Weighted clusters for the transverse-field Ising ferromagnet on the hyperoctagon lattice, h = 2

Spins 1/2 with Pauli matrices X, Y, Z sit on the infinite hyperoctagon lattice (the cubic three-coordinated net (10,3)-a). Its 3D cell has four sites (A1 to A4), and A3(0,1,0) is A3 shifted by (0,1,0) cells. Each cell's six bonds are equivalent, with J = −1: A1–A2, A1–A3(0,1,0), A1–A4(0,0,−1), A2–A3, A2–A4, A3–A4(1,0,0).
H = Σ J ZᵢZⱼ − h Σ Xᵢ counts each bond once, with h = 2. Bound the ground-state energy per site, e.

Bounds are rounded outwards (lower ones down, upper ones up). Unless stated otherwise, gaps and percentages come from the printed numbers.

Let z be the mean of ⟨ZZ⟩ over the bonds and x that of ⟨X⟩ over the sites. Then e = −1.5 z − 2x. A site's X term anticommutes with its half of its bonds, of norm 1.5. Their squares add, so e ≥ −√(2² + 1.5²) ≥ −2.5000.

Any state bounds e from above. These repeat a unit along the given cell vectors, perhaps with commuting or disjoint gates on top, so that interval arithmetic can evaluate them on the infinite lattice.
optimized unit | repeated by | e ≤
four unentangled spins | (1,0,0) (0,1,0) (0,0,1) | −2.1666
four spins with 6 commuting gates exp(−iθSᶻSᶻ), one a bond, in local axes | (1,0,0) (0,1,0) (0,0,1) | −2.2052
one 16-site cluster | (1,2,1) (1,0,1) (1,0,−1) | −2.1920
one 12-site cluster joined by three 4-site gates | (1,1,2) (1,0,0) (0,1,−1) | −2.2110

For Anderson's cluster bound, spread one cell's total couplings, −6 for z and −8 for x, over the matching terms in a cluster, to make an operator W. Averaged over its symmetry copies, ⟨W⟩ = 4e in the ground state, so e ≥ λ/4 for its lowest eigenvalue λ. The weights can be tuned, and other terms added with weights that cancel over equivalent places, since neither changes that average. These are six of 27 clusters tried with tuned weights, each the best trade-off of bound and simplicity in its size range, except V, picked as a weaker contrast:
I, A1 with its three neighbours: A1, A2, A3(0,1,0), A4(0,0,−1)
II, a bond with its four neighbours: A1, A2, A3, A4, A3(0,1,0), A4(0,0,−1)
III, A1 with its three neighbours and four further sites: A1, A2, A3(0,1,0), A4(0,0,−1), A2(0,1,0), A2(0,0,−1), A3(−1,0,−1), A4(1,1,0)
IV, A1 with its three neighbours and six further sites: A1, A2, A3(0,1,0), A4(0,0,−1), A3, A4, A2(0,1,0), A2(0,0,−1), A3(−1,0,−1), A4(1,1,0)
V, a decagon: A1, A2, A3, A4(1,0,0), A2(1,0,0), A1(1,0,0), A4(1,0,−1), A3(0,0,−1), A2(0,0,−1), A4(0,0,−1)
VI, A1 with its three neighbours and eight further sites: A1, A2, A3(0,1,0), A4(0,0,−1), A2(0,1,0), A2(0,0,−1), A3(−1,0,−1), A4(1,1,0), A3, A4, A3(−1,0,0), A4(1,0,0)

The table has certified lower bounds on e, with the number of free weights in brackets. The gap is from a row's best bound to the best trial state's energy, relative to that energy's magnitude, 2.2110.
cluster | sites | bonds | equal weights | tuned weights | added pair terms | added three-site terms | gap | seconds
I | 4 | 3 | −2.3874 | −2.3074 (1) | none free | none free | 4.4% | <0.1
II | 6 | 5 | −2.3594 | −2.2703 (2) | −2.2640 (7) | −2.2640 (16) | 2.4% | 0.3
III | 8 | 7 | −2.3465 | −2.2551 (7) | −2.2393 (31) | −2.2373 (131) | 1.2% | 5
IV | 10 | 9 | −2.3396 | −2.2453 (3) | −2.2373 (11) | −2.2373 (49) | 1.2% | 3
V | 10 | 10 | −2.2945 | −2.2945 (4) | −2.2945 (20) | −2.2945 (90) | 3.8% | 0.8
VI | 12 | 11 | −2.3327 | −2.2413 (11) | −2.2312 (81) | not run | 0.91% | 40
On VI, tuned weights close 75% of the gap from −2.3327 and added pair terms 8.3%. The 8 sites of III beat the 10 of V by 0.0572.

Number the sites of IV from 1 to 10. Each row's terms share its weight evenly.
for | terms | equal weight | mean in a ground state of that W | tuned weight
z | 1–2, 1–3, 1–4 | −2 | 0.552 | −3.8
z | 2–5, 2–6, 3–7, 3–10, 4–8, 4–9 | −4 | 0.461 | −2.2
x | 1 | −0.8 | 0.650 | −2.9
x | 2, 3, 4 | −2.4 | 0.699 | −4.1
x | 5, 6, 7, 8, 9, 10 | −4.8 | 0.878 | −1
Equal weights let x be 0.650 on site 1 but 0.878 on the equivalent site 5. Tuning gives these two terms the weights −2.9 and −0.17, and both means become 0.804 in a mixture of the tuned W's lowest states. With these rounded weights, interval Cholesky factorization proves W ≥ −8.9811, so e ≥ −2.2453.

That optimum still tells apart operators that the lattice makes equivalent. Added terms equalize the sets (a) and (b) in turn, each the best of up to four tried, using four of the eight further free weights.
set | added terms | mean just before its turn | weight
(a) | Z₁Z₅, Z₁Z₆, Z₁Z₇, Z₁Z₈, Z₁Z₉, Z₁Z₁₀ | 0.315 | −0.8
(a) | Z₂Z₃, Z₂Z₄, Z₃Z₄ | 0.336 | 0.144
(a) | Z₅Z₆, Z₇Z₁₀, Z₈Z₉ | 0.445 | 0.656
(b) | Y₁Y₅, Y₁Y₆, Y₁Y₇, Y₁Y₈, Y₁Y₉, Y₁Y₁₀ | −0.031 | −0.219
(b) | Y₂Y₃, Y₂Y₄, Y₃Y₄ | −0.033 | −0.029
(b) | Y₅Y₆, Y₇Y₁₀, Y₈Y₉ | 0.009 | 0.248
The five earlier weights are now −3.891, −2.109, −3.584, −3.932, −0.484. With this rounding, W ≥ −8.9493, so e ≥ −2.2374, a gain of 0.0079. With unrounded weights, the two steps bring 75% and 25% of the gain. The table's −2.2373 comes from a separate certificate, with all eleven free weights tuned to seven decimals.

The best lower bound is the table's entry for VI with added pair terms, whose certificate isn't printed. So −2.2312 ≤ e ≤ −2.2110, which is 0.0444 to 0.0646 below the unentangled state's −2.1666. Quantum Monte Carlo on 864 sites at temperature 1/10 gives an uncertified −2.2123 ± 0.0006, 94% of the way from the lower bound to the upper.
uncertified mean | optimum of cluster VI | best trial state | difference × coefficient in e
z | 0.4214 | 0.4567 | −0.0530
x | 0.7996 | 0.7630 | 0.0732
The last column adds up to 0.0202, which is cluster VI's gap.

Retuning cluster IV, without added terms, at other values of h gives these bounds, beside its uncertified means:
h | e ≥ | z | x
0.5 | −1.5419 | 0.97 | 0.17
1 | −1.6701 | 0.88 | 0.35
1.5 | −1.8968 | 0.69 | 0.57
2.5 | −2.6772 | 0.28 | 0.91
3 | −3.1407 | 0.21 | 0.94
4 | −4.1011 | 0.14 | 0.97
Used as a trial state at another h, the original ground state has energy e + (−x)(h − 2), which can't be below that row's bound. Since e ≤ −2.2110, h = 3 gives x ≤ (−3.1407 + 2.2110)/(−1) ≤ 0.930 and h = 1.5 gives x ≥ (−1.8968 + 2.2110)/0.5 ≥ 0.628.